Intermediate Hamiltonians for the soft-core Coulomb potential in two dimensions

In the continuum in two dimensions, H = −½∇² + V(r) in atomic units, with V(r) = −1/√(r² + 25). Bound the lowest level E with m = 0 and with |m| = 1, by splitting off a solvable Coulomb Hamiltonian H₀ and projecting the rest on N functions. Errors, in brackets, are relative to the binding energy.

Bounds are rounded outwards (lower ones down, upper ones up), and the Sturmians' κ and Z in the safe direction. Errors come from the printed numbers.

Write H = H₀ + W with W > 0. By Cauchy–Schwarz, W ≥ Σ|i⟩(B⁻¹)ᵢⱼ⟨j| for any N functions, where Bᵢⱼ = ⟨i|1/W|j⟩. Bazley takes H₀'s lowest eigenstates, so the levels are bounded below by those of an N×N matrix, but capped at the first level of H₀ that is left out. Ritz's upper bound uses ⟨i|W|j⟩ in place of B⁻¹. Integrals and eigenvalues are enclosed in interval arithmetic, and errors are measured from the middle of a validated node count's interval. The tables give that matrix's lowest eigenvalue, the cap, and the resulting bounds.

For m = 0, −0.13301624 < E < −0.13301623, and the next level is between −0.06290 and −0.06289. The base potential −1.05/r leaves W = 1.05/r − 1/√(25 + r²). H₀'s levels begin −2.205, −0.245 and −0.0882, and its first two reduced radial functions are √r e^(−21r/10) and (1 − 7r/5)√r e^(−7r/10). In the first, ⟨1/W⟩ ≈ 0.527439, whose inverse 1.89595 replaces ⟨W⟩ ≈ 4.21132. For N = 2, with normalized functions, B ≈ [[0.527439, −0.235836], [−0.235836, 8.11158]] and B⁻¹ ≈ [[1.92093, 0.0558490], [0.0558490, 0.124904]].
N | matrix's lowest | cap | lower | Ritz | lower, next level
1 | −0.30905 | −0.245 | −0.310 (133%) | 2.01 (1610%) | −0.245 (290%)
2 | −0.3013 | −0.0882 | −0.302 (127%) | −0.111 (17%) | −0.1029 (64%)
3 | −0.3001 | −0.045 | −0.301 (126%) | −0.122 (8.3%) | −0.0976 (55%)
4 | −0.2996 | −49/1800 | −0.300 (126%) | −0.122 (8.3%) | −0.0967 (54%)
6 | −0.2992 | −441/33800 | −0.300 (126%) | −0.1231 (7.5%) | −0.0961 (53%)

Bound Coulomb states are not complete, but the Sturmians Sₙ, which are √r e^(−κr) times Laguerre polynomials orthonormal in the weight 1/r, are. With a base −Z/r, they make H₀ + ½κ² diagonal, with entries κ(n + 0.5) − Z for n = 0, 1, …. Projecting W on Sₙ/r then proves E ≥ −½κ² if that diagonal plus B⁻¹ is positive, and no omitted entry is negative. Any Z ≥ 1 keeps W positive, and Z is taken about as large as the omitted entries allow. The Ritz column uses its own κ, at which −½κ² is its result. For N = 1, κ = 0.7 and Z = 1.05 give the entries −0.7 and 0, and B⁻¹ ≈ 0.891174 lifts the first to 0.19. For N = 2, κ = 0.5159 and Z = 1.28 give the entries −1.02205, −0.50615 and 0.00975. Then B ≈ [[0.9319913, −0.1754136], [−0.1754136, 1.312918]], and the sum [[0.0785988, 0.147053], [0.147053, 0.275159]] has determinant 2.6×10⁻⁶.
N | κ | Z | lower | Sturmian Ritz | time
1 | 0.7 | 1.05 | −0.245 (84%) | −0.089 (33%) | 70 ms
2 | 0.5159 | 1.28 | −0.133077 (0.046%) | −0.1299 (2.3%) | 0.3 s
3 | 0.5157856 | 1.8 | −0.1330174 (0.00088%) | −0.133005 (0.0084%) | 0.3 s
From below, one Sturmian beats the best result with six bound states.

For |m| = 1, −0.085629877 < E < −0.085629876, and the next level is between −0.04467 and −0.04466. With the base −1.05/r, H₀'s levels begin −0.245, −0.0882 and −0.045, and its first two reduced radial functions are r^(3/2) e^(−7r/10) and (1 − 7r/25)r^(3/2) e^(−21r/50). In the first, ⟨1/W⟩ ≈ 6.37961, whose inverse 0.156749 replaces ⟨W⟩ ≈ 0.317306. For N = 2, with normalized functions, B ≈ [[6.37961, −5.64587], [−5.64587, 54.3274]] and B⁻¹ ≈ [[0.172626, 0.0179398], [0.0179398, 0.0202713]].
N | matrix's lowest | cap | lower | Ritz | lower, next level
1 | −0.08825 | −0.0882 | −0.0883 (3.1%) | 0.073 (185%) | −0.0882 (97%)
2 | −0.08823 | −0.045 | −0.0883 (3.1%) | −0.0844 (1.4%) | −0.0521 (17%)
3 | −0.08804 | −49/1800 | −0.0881 (2.9%) | −0.0845 (1.3%) | −0.0487 (9.0%)
4 | −0.08795 | −441/24200 | −0.0880 (2.8%) | −0.0846 (1.2%) | −0.0481 (7.7%)
6 | −0.08788 | −0.0098 | −0.0879 (2.7%) | −0.08465 (1.1%) | −0.0476 (6.6%)

The deeper base −3.1/r, tuned for N = 6, has the levels −961/450, −0.7688 and −961/2450. In its lowest state, ⟨1/W⟩ ≈ 0.337724, whose inverse 2.96100 replaces ⟨W⟩ ≈ 4.07549. For N = 2, with normalized functions, B ≈ [[0.337724, −0.138292], [−0.138292, 1.13672]] and B⁻¹ ≈ [[3.11624, 0.379118], [0.379118, 0.925847]].
N | matrix's lowest | cap | lower | Ritz | lower, next level
1 | 0.8254 | −0.7688 | −0.769 (798%) | 1.94 (2370%) | −0.769 (1620%)
2 | 0.00911 | −961/2450 | −0.393 (359%) | 0.061 (171%) | −0.393 (780%)
3 | −0.07772 | −961/4050 | −0.238 (178%) | −0.0723 (16%) | −0.238 (433%)
4 | −0.085527 | −961/6050 | −0.1589 (86%) | −0.08530 (0.39%) | −0.159 (256%)
6 | −0.0856681 | −961/11250 | −0.085669 (0.046%) | −0.085594 (0.042%) | −0.0855 (91%)
The cap sets the lower bound on E at N = 1, 2, 3 and 4.

With Sturmians, the entries are κ(n + 1.5) − Z. For N = 1, κ = 0.42 and Z = 1.05 give the entries −0.42 and 0, and B⁻¹ ≈ 0.436965 lifts the first to 0.017. For N = 2, κ = 0.413893 and Z = 1.44 give the entries −0.8191605, −0.4052675 and 0.0086255. Then B ≈ [[1.15702294, −0.260726968], [−0.260726968, 1.40095471]], and the sum [[0.082959546, 0.16789053], [0.16789053, 0.33977699]] has determinant 5.1×10⁻⁷.
N | κ | Z | lower | Sturmian Ritz | time
1 | 0.42 | 1.05 | −0.0882 (3.0%) | −0.0703 (18%) | 0.1 s
2 | 0.413893 | 1.44 | −0.085654 (0.028%) | −0.08542 (0.25%) | 0.3 s
3 | 0.4138397 | 1.86 | −0.0856317 (0.0021%) | −0.085593 (0.043%) | 0.5 s
4 | 0.41383621 | 2.2 | −0.08563021 (0.00039%) | −0.0856255 (0.0051%) | 0.6 s
From below, two Sturmians beat the best result with six bound states.